From D towards DQG, one inequality at a time: the beryllium hydride dimer (Be₂H₄) with Be1–H3 and Be2–H4 at 1.9 Å, (4e, 6o)

The model geometry is planar D2h, with these bond lengths in Å: Be1–H1, Be1–H2, Be2–H1, Be2–H2 1.50; Be1–H3, Be2–H4 1.34. Angle: Be2–H1–Be1 86°. From there Be1–H3 and Be2–H4 are set to 1.9 Å, the pieces moving rigidly. H is the Coulomb Hamiltonian of 4 electrons in the 6 natural orbitals of a ¹Ag CASSCF/cc-pVDZ solution, with 4 inner orbitals (2 ag, 1 b₁u, 1 b₂u) kept full. This finite model is defined by its integrals in double precision, and its lower bounds say nothing about the continuum.

Orbitals (D2h labels; main atomic weights; outer means beyond the valence shells):
1 (b₁u): σ(Be1–H3, Be2–H4); H3/H4 1s 62%, Be 2s 32%
2 (ag): σ(Be1–H3, Be2–H4); H3/H4 1s 68%, Be 2s 17%
3 (b₁u): σ*(Be1–H3, Be2–H4); Be 2s 48%, H3/H4 1s 38%
4 (ag): σ*(Be1–H3, Be2–H4); Be 2p 37%, H3/H4 1s 31%, Be 2s 28%
5 (b₂g): partly outer
6 (b₃u): outer

The determinant Φ with occupations |220000⟩ lies at −31.4769 hartree. E is H's lowest singlet eigenvalue, in millihartree (mEh) from there, and −E will be called the correlation energy. Starting from the D lower bound, how much does each short violated inequality of type Q or G buy?

Energy bounds are rounded outwards (lower ones down, upper ones up). The gaps and percentages that follow come from the printed numbers.

⟨H⟩ is linear in the one- and two-electron density matrices (the moments), so its minimum under conditions that every state obeys is a lower bound, here certified in interval arithmetic. The minimizing moments are called the optimum. With annihilators a, occupations n = a†a and their total N, ⟨B†B⟩ ≥ 0 for any linear combination B of monomials aa (D), a†a† (Q) or a†a (G). The moments are spin-invariant, and obey the sum rules ⟨X(N − 4)⟩ = ⟨XS_z⟩ = 0 for X = 1 or a†a.

Full CI (33 ¹Ag functions) gives a state Ψ with the leading weights |220000⟩ 0.935, |111100⟩ 0.029, |202000⟩ 0.0087, |022000⟩ 0.0082, |200200⟩ 0.0069, |020200⟩ 0.0059 and occupations 1.936, 1.933, 0.065, 0.057, 0.005, 0.004. Ψ proves E ≤ −55.1109 and is numerically exact, so a lower bound's gap to that is its own slack. D gives E ≥ −815.5, a gap of 1380% of the correlation energy, and DQG gives E ≥ −55.1446 (0.061%, in 0.07 s). Each step below finds a few monomials that expose a violation in the last optimum, imposes the condition on all their combinations (a small block of its matrix), and minimizes again. Progress is given as a share of the way from D to DQG. Moments are uncertified, and those of the D optimum include the occupations 1.881, 1.910, 0.119, 0.090, 0.000, 0.000.

Step 1. The optimum violates G on orbitals 1, 2 [σ(Be1–H3, Be2–H4)]. Take B₁ = a†₁↑a₂↑ and B₂ = a†₂↓a₁↓.
rounded mean of | Ψ | D
B₁†B₁ = (1−n₁↑)n₂↑ = n₂↑ − n₁↑n₂↑ | 0.031 | 0.058
B₂†B₂ = n₁↓(1−n₂↓) = n₁↓ − n₁↓n₂↓ | 0.032 | 0.043
B₁†B₂ = a†₂↑a₁↑a†₂↓a₁↓ = a†₂↑a†₂↓a₁↓a₁↑ | 0.016 | −1.346
In the last column the cross term's size exceeds the Cauchy–Schwarz limit √(0.058×0.043) = 0.050. For B = B₁ + B₂, ⟨B†B⟩ = 0.058 + 0.043 − 2×1.346 = −2.591, against 0.095 in Ψ. Then E ≥ −458.1, up by 357.4, and 47% of the way.

Step 2. The optimum violates G on orbitals 1, 2 [σ(Be1–H3, Be2–H4)] and 3, 4 [σ*(Be1–H3, Be2–H4)]. Take B₁ = a†₁↑a₄↑ and B₂ = a†₂↓a₃↓.
rounded mean of | Ψ | after step 1
B₁†B₁ = (1−n₁↑)n₄↑ = n₄↑ − n₁↑n₄↑ | 0.014 | 0.014
B₂†B₂ = (1−n₂↓)n₃↓ = n₃↓ − n₂↓n₃↓ | 0.017 | 0.014
B₁†B₂ = a†₄↑a₁↑a†₂↓a₃↓ = −a†₂↓a†₄↑a₃↓a₁↑ | −0.001 | −0.429
In the last column the cross term's size exceeds the Cauchy–Schwarz limit √(0.014×0.014) = 0.014. For B = B₁ + B₂, ⟨B†B⟩ = 0.014 + 0.014 − 2×0.429 = −0.830, against 0.029 in Ψ. Then E ≥ −401.2, up by 56.9, and 54% of the way.

Step 3. The optimum violates Q on orbitals 1, 2 [σ(Be1–H3, Be2–H4)]. For B = a†₁↑a†₂↓, B†B = (1−n₁↑)(1−n₂↓) = 1 − n₁↑ − n₂↓ + n₁↑n₂↓ has the mean 0.017 in Ψ, but −0.226 in that optimum. Then E ≥ −365.0, up by 36.2, and 59% of the way.

Step 4. The optimum violates G on orbitals 1, 2 [σ(Be1–H3, Be2–H4)] and 3, 4 [σ*(Be1–H3, Be2–H4)]. Take B₁ = a†₂↑a₃↓ and B₂ = a†₁↑a₄↓.
rounded mean of | Ψ | after step 3
B₁†B₁ = (1−n₂↑)n₃↓ = n₃↓ − n₂↑n₃↓ | 0.017 | 0.183
B₂†B₂ = (1−n₁↑)n₄↓ = n₄↓ − n₁↑n₄↓ | 0.015 | 0.133
B₁†B₂ = a†₃↓a₂↑a†₁↑a₄↓ = −a†₁↑a†₃↓a₄↓a₂↑ | 0.015 | 0.403
In the last column the cross term's size exceeds the Cauchy–Schwarz limit √(0.183×0.133) = 0.156. For B = B₁ − B₂, ⟨B†B⟩ = 0.183 + 0.133 − 2×0.403 = −0.490, against 0.002 in Ψ. Then E ≥ −337.1, up by 27.9, and 63% of the way.

Step 5. The optimum violates Q on orbitals 1, 2 [σ(Be1–H3, Be2–H4)] and 3 [σ*(Be1–H3, Be2–H4)]. Take B₁ = a†₂↓a†₃↑ and B₂ = a†₁↑a†₂↓.
rounded mean of | Ψ | after step 4
B₁†B₁ = (1−n₂↓)(1−n₃↑) = 1 − n₂↓ − n₃↑ + n₂↓n₃↑ | 0.016 | 0.057
B₂†B₂ = (1−n₁↑)(1−n₂↓) = 1 − n₁↑ − n₂↓ + n₁↑n₂↓ | 0.017 | 0.000
B₁†B₂ = (1 − n₂↓)a†₁↑a₃↑ | 0.000 | −0.288
In the last column B₂ has a mean square of about zero, which by Cauchy–Schwarz leaves no room for such a cross term. For B = B₁ + B₂, ⟨B†B⟩ = 0.057 + 0.000 − 2×0.288 = −0.519, against 0.033 in Ψ. Then E ≥ −247.8, up by 89.3, and 75% of the way.

Step 6. The optimum violates G on orbitals 1, 2 [σ(Be1–H3, Be2–H4)] and 3 [σ*(Be1–H3, Be2–H4)]. Take B₁ = a†₃↑a₂↓, B₂ = a†₁↑a₂↓ and B₃ = a†₂↑a₃↓.
rounded mean of | Ψ | after step 5
B₁†B₁ = n₂↓(1−n₃↑) = n₂↓ − n₂↓n₃↑ | 0.951 | 0.482
B₂†B₂ = (1−n₁↑)n₂↓ = n₂↓ − n₁↑n₂↓ | 0.015 | 0.331
B₃†B₃ = (1−n₂↑)n₃↓ = n₃↓ − n₂↑n₃↓ | 0.017 | 0.215
B₁†B₂ = −n₂↓a†₁↑a₃↑ | 0.000 | 0.224
B₁†B₃ = a†₂↓a₃↑a†₂↑a₃↓ = −a†₂↑a†₂↓a₃↓a₃↑ | 0.093 | 0.414
B₂†B₃ = a†₂↓a₁↑a†₂↑a₃↓ = −a†₂↑a†₂↓a₃↓a₁↑ | 0.000 | −0.338
For B = B₁ − B₂ − B₃, the last column gives ⟨B†B⟩ = 0.482 + 0.331 + 0.215 − 2×0.224 − 2×0.414 − 2×0.338 = −0.924, against 0.797 in Ψ. Then E ≥ −213.0, up by 34.8, and 79% of the way.

Step 7. The optimum violates G on orbitals 2 [σ(Be1–H3, Be2–H4)] and 4 [σ*(Be1–H3, Be2–H4)]. Take B₁ = a†₄↑a₄↓ and B₂ = a†₂↑a₄↓.
rounded mean of | Ψ | after step 6
B₁†B₁ = (1−n₄↑)n₄↓ = n₄↓ − n₄↑n₄↓ | 0.015 | 0.126
B₂†B₂ = (1−n₂↑)n₄↓ = n₄↓ − n₂↑n₄↓ | 0.015 | 0.091
B₁†B₂ = −n₄↓a†₂↑a₄↑ | 0.000 | 0.261
In the last column the cross term's size exceeds the Cauchy–Schwarz limit √(0.126×0.091) = 0.107. For B = B₁ − B₂, ⟨B†B⟩ = 0.126 + 0.091 − 2×0.261 = −0.305, against 0.030 in Ψ. Then E ≥ −200.4, up by 12.6, and 81% of the way.

Step 8. The optimum violates Q on orbitals 1, 2 [σ(Be1–H3, Be2–H4)]. Take B₁ = a†₁↑a†₂↓ and B₂ = a†₁↓a†₂↑.
rounded mean of | Ψ | after step 7
B₁†B₁ = (1−n₁↑)(1−n₂↓) = 1 − n₁↑ − n₂↓ + n₁↑n₂↓ | 0.017 | 0.034
B₂†B₂ = (1−n₁↓)(1−n₂↑) = 1 − n₁↓ − n₂↑ + n₁↓n₂↑ | 0.017 | 0.034
B₁†B₂ = a₂↓a₁↑a†₁↓a†₂↑ = a†₁↓a†₂↑a₂↓a₁↑ | −0.016 | 0.196
In the last column the cross term's size exceeds the Cauchy–Schwarz limit √(0.034×0.034) = 0.034. For B = B₁ − B₂, ⟨B†B⟩ = 0.034 + 0.034 − 2×0.196 = −0.324, against 0.066 in Ψ. Then E ≥ −193.9, up by 6.5, and 82% of the way.

Step 9. The optimum violates G on orbitals 1, 2 [σ(Be1–H3, Be2–H4)] and 3 [σ*(Be1–H3, Be2–H4)]. Take B₁ = a†₃↑a₂↑, B₂ = a†₂↓a₁↓ and B₃ = a†₁↑a₂↑.
rounded mean of | Ψ | after step 8
B₁†B₁ = n₂↑(1−n₃↑) = n₂↑ − n₂↑n₃↑ | 0.951 | 0.394
B₂†B₂ = n₁↓(1−n₂↓) = n₁↓ − n₁↓n₂↓ | 0.032 | 0.299
B₃†B₃ = (1−n₁↑)n₂↑ = n₂↑ − n₁↑n₂↑ | 0.031 | 0.291
B₁†B₂ = a†₂↑a₃↑a†₂↓a₁↓ = −a†₂↑a†₂↓a₃↑a₁↓ | 0.000 | 0.237
B₁†B₃ = −n₂↑a†₁↑a₃↑ | 0.000 | 0.269
B₂†B₃ = a†₁↓a₂↓a†₁↑a₂↑ = a†₁↑a†₁↓a₂↓a₂↑ | 0.016 | −0.295
For B = B₁ − B₂ − B₃, the last column gives ⟨B†B⟩ = 0.394 + 0.299 + 0.291 − 2×0.237 − 2×0.269 − 2×0.295 = −0.618, against 1.046 in Ψ. Then E ≥ −151.3, up by 42.6, and 87% of the way.

Step 10. The optimum violates Q on orbitals 1, 2 [σ(Be1–H3, Be2–H4)] and 3, 4 [σ*(Be1–H3, Be2–H4)]. Take B₁ = a†₂↑a†₃↓, B₂ = a†₁↑a†₄↓ and B₃ = a†₁↑a†₂↓.
rounded mean of | Ψ | after step 9
B₁†B₁ = (1−n₂↑)(1−n₃↓) = 1 − n₂↑ − n₃↓ + n₂↑n₃↓ | 0.016 | 0.166
B₂†B₂ = (1−n₁↑)(1−n₄↓) = 1 − n₁↑ − n₄↓ + n₁↑n₄↓ | 0.018 | 0.129
B₃†B₃ = (1−n₁↑)(1−n₂↓) = 1 − n₁↑ − n₂↓ + n₁↑n₂↓ | 0.017 | 0.059
B₁†B₂ = a₃↓a₂↑a†₁↑a†₄↓ = a†₁↑a†₄↓a₃↓a₂↑ | −0.015 | −0.145
B₁†B₃ = a₃↓a₂↑a†₁↑a†₂↓ = a†₁↑a†₂↓a₃↓a₂↑ | 0.000 | 0.070
B₂†B₃ = −(1 − n₁↑)a†₂↓a₄↓ | 0.000 | 0.119
For B = B₁ + B₂ − B₃, the last column gives ⟨B†B⟩ = 0.166 + 0.129 + 0.059 − 2×0.145 − 2×0.070 − 2×0.119 = −0.314, against 0.021 in Ψ. Then E ≥ −127.5, up by 23.8, and 90% of the way.

Some later steps, taken in the same way:
step | type | the block's lowest eigenvalue | E ≥ | of the way | gap over −E
15 | Q | −0.032 | −115.9 | 92% | 110%
20 | Q | −0.021 | −94.6 | 95% | 72%
30 | G | −0.0040 | −86.8 | 96% | 58%
40 | G | −0.00028 | −86.6 | 96% | 57%

At step 10, withdrawing the block of step 1, 2, 3, 4, 5, 6, 7, 8, 9 or 10 would cost under 0.1, under 0.1, under 0.1, 51.5, 5.3, 8.7, 1.9, 0.1, 9.6 or 23.8 mEh. After step 40, the whole matrices still have an eigenvalue of −0.084 in Q and −0.092 in G.